A waveguide of width 3 with two bulges

x | 0 | 3 | 9 | 11 | 13 | 17 | 19 | 20 | 22 | 24 | 25
ceiling | 3 | 2 | 2 | 4 | 1 | 3 | 2 | 2 | 3 | 6 | 3
floor | 0 | 0 | 0 | 0 | 0 | 0 | 0 | 0 | 0 | 0 | 0

Two hard walls run straight between these heights, and level beyond them. Bound the eigenvalues λₙ of −∇² below the continuum.

Bounds are rounded outwards (lower ones down, upper ones up). Gaps and percentages come from the printed numbers, and those over 300% keep two significant digits.

The continuum's edge is π²/9 = 1.096623. A cross-section of width w costs at least V = π²/w², so the lowest level of −f″ + Vf is a lower bound. Trial states f(x) times the local transverse ground state instead see W = V + (π²(a² + ab + b²)/3 + (a − b)²/4)/w², where a and b are the floor's and ceiling's slopes. So every level of −f″ + Wf is an upper bound (Born–Huang).

x | w | a, b | Ww²
0 to 3 | 3 to 2 | 0, −1/3 | 28π²/27 + 1/36 = 10.26
3 to 9 | 2 | 0, 0 | π² = 9.870
9 to 11 | 2 to 4 | 0, 1 | 4π²/3 + 1/4 = 13.41
11 to 13 | 4 to 1 | 0, −3/2 | 7π²/4 + 9/16 = 17.83
13 to 17 | 1 to 3 | 0, 1/2 | 13π²/12 + 1/16 = 10.75
17 to 19 | 3 to 2 | 0, −1/2 | 13π²/12 + 1/16 = 10.75
19 to 20 | 2 | 0, 0 | π² = 9.870
20 to 22 | 2 to 3 | 0, 1/2 | 13π²/12 + 1/16 = 10.75
22 to 24 | 3 to 6 | 0, 3/2 | 7π²/4 + 9/16 = 17.83
24 to 25 | 6 to 3 | 0, −3 | 4π² + 9/4 = 41.73

At the energy edge − κ², the solution that decays on the left starts with f′/f = κ. By Sturm, a level lies lower exactly if f has a node or ends with f′/f < −κ. In unit steps, integrate with each step's least V at κ = 0.66, and with its largest W at κ = 0. The integration carries unrounded values.

to x | w there | least V | f′/f | largest W | f′/f
1 | 8/3 | 1.097 | 0.660 | 1.443 | 0.311
2 | 7/3 | 1.388 | 0.814 | 1.885 | 0.754
3 | 2 | 1.813 | 1.039 | 2.566 | 1.163
4 | 2 | 2.467 | 1.321 | 2.467 | 1.170
5 | 2 | 2.467 | 1.342 | 2.467 | 1.171
6 | 2 | 2.467 | 1.344 | 2.467 | 1.171
7 | 2 | 2.467 | 1.344 | 2.467 | 1.171
8 | 2 | 2.467 | 1.344 | 2.467 | 1.171
9 | 2 | 2.467 | 1.344 | 2.467 | 1.171
10 | 3 | 1.097 | 0.792 | 3.352 | 1.484
11 | 4 | 0.617 | 0.414 | 1.490 | 0.791
12 | 5/2 | 0.617 | 0.260 | 2.853 | 1.279
13 | 1 | 1.579 | 0.809 | 17.834 | 4.1
14 | 3/2 | 4.386 | 1.897 | 10.755 | 3.109
15 | 2 | 2.467 | 1.376 | 4.780 | 1.939
16 | 5/2 | 1.579 | 1.010 | 2.689 | 1.305
17 | 3 | 1.097 | 0.738 | 1.721 | 0.874
18 | 5/2 | 1.097 | 0.680 | 1.721 | 0.807
19 | 2 | 1.579 | 0.911 | 2.689 | 1.218
20 | 2 | 2.467 | 1.309 | 2.467 | 1.175
21 | 5/2 | 1.579 | 1.003 | 2.689 | 1.255
22 | 3 | 1.097 | 0.737 | 1.721 | 0.868
23 | 9/2 | 0.487 | 0.310 | 1.982 | 0.929
24 | 6 | 0.274 | −0.100 | 0.881 | 0.348
25 | 3 | 0.274 | −0.617 | 4.636 | 1.822

The first ends above −0.66 with no node, so no level is below 0.6610. The second fails to show binding. These and finer steps give these levels, where with V only the first is a bound:

step | levels with V | with W
1 | 0.6684 | unbound
1/4 | 0.7626 | unbound
1/32 | 0.8009 | unbound

Cutting off a lead 1.5 widths down with a Robin wall of coefficient κ leaves a tail that costs at least its threshold minus κ². So λₙ is at least the smaller of that and the cut region's n-th level, which finite elements bound by Lehmann–Goerisch. The same functions, with tails that decay at the rate κ, give upper bounds. Binding is the edge minus the upper bound.

n | κ | lower | upper | binding/edge | gap/binding
1 | 0.3127 | 0.998637 | 0.998725 | 8.93% | 0.090%

Neumann cuts at x = 0 and 25 leave level 2 at or above 1.618, so exactly one level lies below the edge. Of the binding energy of λ₁, in steps of 1/32, V gives 300%, and W gives nothing.